Two-electron density-matrix bounds for triplet HSB with B–S–H at 165°, (6e, 5o)

The model geometry, chosen for the triplet, is Cs, with these bond lengths in Å: B–S 1.72; S–H 1.38. Angle: H–S–B 104°. From there the angle B–S–H is set to 165°. H is the Coulomb Hamiltonian of 6 electrons in the 5 natural orbitals of a ³A′ CASSCF/cc-pVDZ solution, with 8 inner orbitals (7 a′, 1 a″) kept full. This finite model is defined by its integrals in double precision, and its lower bounds say nothing about the continuum.

Orbitals (Cs labels; main atomic weights):
1 (a′): on S; S 3p 83%, B 2p 9%
2 (a″): π(B–S); S 3p 83%, B 2p 17%
3 (a′): B 2p
4 (a′): on B; B 2s 62%, B 2p 34%
5 (a″): π*(B–S); B 2p 70%, S 3p 16%, non-valence 14%

The determinant Φ with occupations |22110⟩ and unpaired spins up lies at −422.6018 hartree. E is H's lowest triplet eigenvalue, in millihartree (mEh) from there, and −E will be called the correlation energy. How closely does each positivity condition bound E, and what does it forbid?

Energy bounds are rounded outwards (lower ones down, upper ones up). The gaps and percentages that follow come from the printed numbers, and are rounded up where marked ≤ and down where marked ≥.

⟨H⟩ is linear in the one- and two-electron density matrices (the moments), so its minimum under conditions that every state obeys is a lower bound, here certified in interval arithmetic. The minimizing moments are called the optimum. With annihilators a, occupations n = a†a and their total N, ⟨B†B⟩ ≥ 0 for any linear combination B of monomials aa (D), a†a† (Q) or a†a (G). For aaa (T1), the three-electron terms cancel in ⟨B†B + BB†⟩ ≥ 0. With S_z = S = 1, the sum rules are ⟨X(N↑ − 4)⟩ = ⟨X(N↓ − 2)⟩ = ⟨XS₊⟩ = 0 for X = 1 or a†a. They fix 6 ↑↑, 8 ↑↓ and 1 ↓↓ electron pairs, and 0, 3 and 3 hole pairs. The 249 distinct moments fill blocks of these sizes.
operators | A′ | A″
D, Q, ΔS_z = 0 | 13 | 12
D, Q, ΔS_z = ±1 | 4 | 6
G, ΔS_z = 0 | 26 | 24
G, ΔS_z = ±1 | 13 | 12
T1, ΔS_z = ±1/2 | 24 | 26
T1, ΔS_z = ±3/2 | 4 | 6

H couples Φ by V = 82 mEh to a function with occupations |20112⟩ that lies Δ = 730 above it, so those two alone reach about Δ/2 − √(V² + Δ²/4) = −9.1. Full CI (21 ³A′ functions) gives a state Ψ with the leading weights |22110⟩ 0.9779, |20112⟩ 0.0117, |21111⟩ 0.0052, |11211⟩ 0.0046, |10212⟩ 0.0003, |02112⟩ 0.0002 and occupations 1.995, 1.966, 1.005, 1.000, 0.034. Ψ proves E ≤ −14.5171 and is numerically exact, so a lower bound's gap to that is its own slack. Among cheaper upper bounds, CISD (18 functions) gives −14.12, with excitations counted by orbital occupations.

In the ladder, Pauli caps each spin orbital at one electron. An eigenvalue is the least value of a condition's mean square over B with coefficients of norm 1, and the last column has those below −10⁻⁵ of the next two conditions, at each optimum.
conditions | E ≥ | gap | gap over −E | seconds | eigenvalues
D | −1253 | 1238.4829 | 8531% | 0.03 | Q −2.0, G −6.5
D+Pauli | −1042 | 1027.4829 | 7078% | 0.03 | Q −1.0, G −3.6
DQ | −23.82 | 9.3029 | 64% | 0.04 | G −0.053, T1 −0.052
DG | −14.6555 | 0.1384 | 0.95% | 0.06 | Q −0.0021, T1 −0.0020
DQG | −14.5542 | 0.0371 | 0.26% | 0.07 | T1 −0.00011
DQG+T1 | −14.5172 | 0.0001 | ≤ 0.00069% | 0.1 | –

D alone lets orbital 4 [on B] hold 2.93 electrons, and Pauli closes 17% of the D gap.

The D+Pauli optimum violates Q, for example on orbital 4 [on B]. For B = a†₄↑a†₄↓, B†B = (1−n₄↑)(1−n₄↓) = 1 − n₄↑ − n₄↓ + n₄↑n₄↓ has the rounded mean 0.000 in Ψ, but −0.969 in that optimum. In all, Q closes 99.1% of the D+Pauli gap. Imposing this inequality alone gives E ≥ −874, or 17% of the gain from Q.

The DQ optimum violates G, for example on orbitals 1 [on S], 2 [π(B–S)], 3 [B 2p] and 5 [π*(B–S)]. Take B₁ = a†₅↑a₂↑, B₂ = a†₁↓a₃↓ and B₃ = a†₂↓a₅↓.
rounded mean of | Ψ | DQ
B₁†B₁ = n₂↑(1−n₅↑) = n₂↑ − n₂↑n₅↑ | 0.981 | 0.971
B₂†B₂ = (1−n₁↓)n₃↓ = n₃↓ − n₁↓n₃↓ | 0.005 | 0.019
B₃†B₃ = (1−n₂↓)n₅↓ = n₅↓ − n₂↓n₅↓ | 0.015 | 0.018
B₁†B₂ = a†₂↑a₅↑a†₁↓a₃↓ = a†₁↓a†₂↑a₅↑a₃↓ | −0.055 | −0.137
B₁†B₃ = a†₂↑a₅↑a†₂↓a₅↓ = a†₂↑a†₂↓a₅↓a₅↑ | −0.107 | −0.136
B₂†B₃ = a†₃↓a₁↓a†₂↓a₅↓ = −a†₂↓a†₃↓a₅↓a₁↓ | 0.006 | −0.001
For B = B₁ + 3B₂ + 3B₃, the last column gives ⟨B†B⟩ = 0.971 + 9×0.019 + 9×0.018 − 6×0.137 − 6×0.136 − 18×0.001 = −0.352, against 0.297 in Ψ. In all, G closes 99.6% of the DQ gap. Imposing this 3×3 block alone gives E ≥ −20.59, or 35% of the gain from G. All of G on these 4 orbitals gives E ≥ −14.745, or 98% of that gain.

The DG optimum violates Q, for example on orbitals 1 [on S] and 3 [B 2p]. For B = a†₁↓a†₃↑, B†B = (1−n₁↓)(1−n₃↑) = 1 − n₁↓ − n₃↑ + n₁↓n₃↑ has the rounded mean 0.0000 in Ψ, but −0.0005 in that optimum. In all, Q closes 73% of the DG gap. Imposing this inequality alone gives E ≥ −14.6413, or 14% of the gain from Q. All of Q on these 2 orbitals gives E ≥ −14.6273, or 28% of that gain.

The DQG optimum violates T1, for example on orbitals 1 [on S], 2 [π(B–S)], 3 [B 2p] and 5 [π*(B–S)]. Take B₁ = a₂↓a₂↑a₁↓, B₂ = a₅↑a₃↓a₂↓ and B₃ = a₅↓a₃↓a₂↑ (braces are anticommutators).
rounded mean of | Ψ | DQG
{B₁†, B₁} = n₁↓n₂↑n₂↓ + (1−n₁↓)(1−n₂↑)(1−n₂↓) = 1 − n₁↓ − n₂↑ − n₂↓ + n₁↓n₂↑ + n₁↓n₂↓ + n₂↑n₂↓ | 0.97826 | 0.97817
{B₂†, B₂} = n₂↓n₃↓n₅↑ + (1−n₂↓)(1−n₃↓)(1−n₅↑) | 0.00415 | 0.00419
{B₃†, B₃} = n₂↑n₃↓n₅↓ + (1−n₂↑)(1−n₃↓)(1−n₅↓) | 0.00273 | 0.00274
{B₁†, B₂} = [n₂↓ + (1−n₂↓)]a†₁↓a†₂↑a₅↑a₃↓ = a†₁↓a†₂↑a₅↑a₃↓ | −0.05458 | −0.05523
{B₁†, B₃} = −[n₂↑ + (1−n₂↑)]a†₁↓a†₂↓a₅↓a₃↓ = −a†₁↓a†₂↓a₅↓a₃↓ | 0.03639 | 0.03724
{B₂†, B₃} = [n₃↓ + (1−n₃↓)]a†₂↓a†₅↑a₅↓a₂↑ = a†₂↓a†₅↑a₅↓a₂↑ | −0.00080 | −0.00082
For B = B₁ + 11B₂ − 10B₃, the last column gives ⟨B†B + BB†⟩ = 0.97817 + 121×0.00419 + 100×0.00274 − 22×0.05523 − 20×0.03724 + 220×0.00082 = −0.02030, against 0.00085 in Ψ. In all, T1 closes 99.7% of the DQG gap. Imposing this 3×3 block alone gives E ≥ −14.5406, or 37% of the gain from T1. All of T1 on these 4 orbitals gives E ≥ −14.5176, or 99% of that gain.

The optima's moments, here and above, are uncertified. In this selection, n with no arrow counts both spins, and S is an orbital's spin.
rounded mean of | Ψ | DQG+T1 | DQG | DQ
n₁ | 1.995 | 1.995 | 1.995 | 1.973
n₂ | 1.966 | 1.966 | 1.966 | 1.957
n₃ | 1.005 | 1.005 | 1.005 | 1.015
n₄ | 1.000 | 1.000 | 1.000 | 1.008
n₅ | 0.034 | 0.034 | 0.034 | 0.047
a†₅↑a†₅↓a₂↓a₂↑ | −0.107 | −0.107 | −0.107 | −0.136
a†₅↑a†₅↓a₁↓a₁↑ | −0.014 | −0.014 | −0.014 | −0.020
S₃·S₄ | 0.249 | 0.249 | 0.248 | 0.241

So −14.5172 ≤ E ≤ −14.5171. CISD provably holds at least 14.12/14.5542 ≥ 97.0% of the correlation energy by DQG, and 14.12/14.5172 ≥ 97.2% by DQG+T1.